First stop band for sound in a laminate of three layers

Longitudinal waves cross an infinite laminate of period 1, obeying −(p u′)′ = λ w u with λ = (2πν)². Its layers have thicknesses d = 0.4, 0.2 and 0.4, moduli p = 1, 50 and 4, and densities w = 12, 8 and 3. Bound the frequencies ν₁ and ν₂ at the edges of the first gap.

Bounds are rounded outwards (lower ones down, upper ones up). Percentages come from the printed numbers, and those after “at least” are rounded down.

The edges are the two lowest antiperiodic eigenvalues λⱼ = 1/xⱼ, and by Hadamard's theorem the period's transfer matrix has (2 + tr T)/4 = Π(1 − λxⱼ). A layer with r = d/p, m = wd and φ² = λrm multiplies (u, pu′) by [[cos φ, r sin φ/φ], [−λm sin φ/φ, cos φ]]. The running product T is a power series with exact rational coefficients, shown here cut short and rounded:

through layer | r | m | T₁₁ | T₁₂ | T₂₁ | T₂₂
1 | 0.4 | 4.8 | 1 − 0.96λ + 0.1536λ² | 0.4 − 0.128λ | −4.8λ + 1.536λ² | 1 − 0.96λ + 0.1536λ²
2 | 0.004 | 1.6 | 1 − 0.9824λ + 0.16284λ² | 0.404 − 0.13312λ | −6.4λ + 3.0891λ² | 1 − 1.6032λ + 0.36216λ²
3 | 0.1 | 1.2 | 1 − 1.6824λ + 0.54409λ² | 0.504 − 0.31968λ | −7.6λ + 4.6759λ² | 1 − 2.148λ + 0.62839λ²

The full, unrounded product has
(2 + tr T)/4 ≈ 1 − 0.9576 λ + 0.2931206 λ² − 0.03491122 λ³ + 0.002184871 λ⁴ − 8.389306×10⁻⁵ λ⁵ + …

The xⱼ are the Green's operator's eigenvalues, all positive, and Newton's identities give its traces sₙ = Σ xⱼⁿ:
s₁ = Σr Σm/4 = 0.504×7.6/4 = 0.9576
s₂ ≈ 0.9576 s₁ − 0.2931206 × 2 ≈ 0.3307566
s₃ ≈ 0.9576 s₂ − 0.2931206 s₁ + 0.03491122 × 3 ≈ 0.1407739
s₄ ≈ 0.9576 s₃ − 0.2931206 s₂ + 0.03491122 s₁ − 0.002184871 × 4 ≈ 0.06254501
s₅ ≈ 0.9576 s₄ − 0.2931206 s₃ + 0.03491122 s₂ − 0.002184871 s₁ + 8.389306×10⁻⁵ × 5 ≈ 0.02850372

Since x₁ ≤ s₁, ν₁ ≥ 0.162 (Lyapunov, Krein). The ratio sₙ/sₙ₋₁ bounds x₁ from below, being a weighted mean of the xⱼ. Likewise the roots of (s₃ − xs₂)(s₅ − xs₄) = (s₄ − xs₃)² are Ritz values, and bound x₁ and x₂ from below. From these s₂ to s₅, x² − 0.716289x + 0.115764 ≈ 0, so x₁ ≥ 0.46996 and x₂ ≥ 0.246. Each leaves less of s₅ for the other: x₁⁵ + x₂⁵ ≤ s₅, with x₂ ≤ x₁, gives x₁ ≤ 0.48775 and x₂ ≤ 0.355. The exact traces confirm all four. Without rounding, in terms of ν = 1/(2π√x), and ending at other traces, against a true gap of about 0.05685 (uncertified, from the roots of 2 + tr T):

last trace | ν₁ | ν₂ | share of the gap proved
1 | ≥ 0.162 | ≥ 0.230 | none
2 | [0.209, 0.271] | ≥ 0.249 | none
3 | [0.220, 0.244] | ≥ 0.251 | 12.3%
4 | [0.225, 0.238] | [0.256, 0.576] | 31.7%
5 | [0.2278, 0.2322] | [0.267, 0.321] | 61.2%
6 | [0.22930, 0.22988] | [0.2810, 0.2909] | 89.9%
7 | [0.229507, 0.229563] | [0.2854, 0.2871] | 98.2%
8 | [0.2295274, 0.2295328] | [0.28624, 0.28648] | 99.7%
9 | [0.2295293, 0.2295300] | [0.286359, 0.286395] | 99.96%

Nine traces take 16 ms and forbid 0.2295300 < ν < 0.286359, a band 22% as wide as its central frequency. By their upper bounds, the two edges supply at least 50% and 32% of s₁, and 78% and 20% of s₃. The travel time is Σ√(rm) ≈ 1.386 + 0.08000 + 0.3464, so Bragg's condition gives ν ≈ 0.276, inside the gap.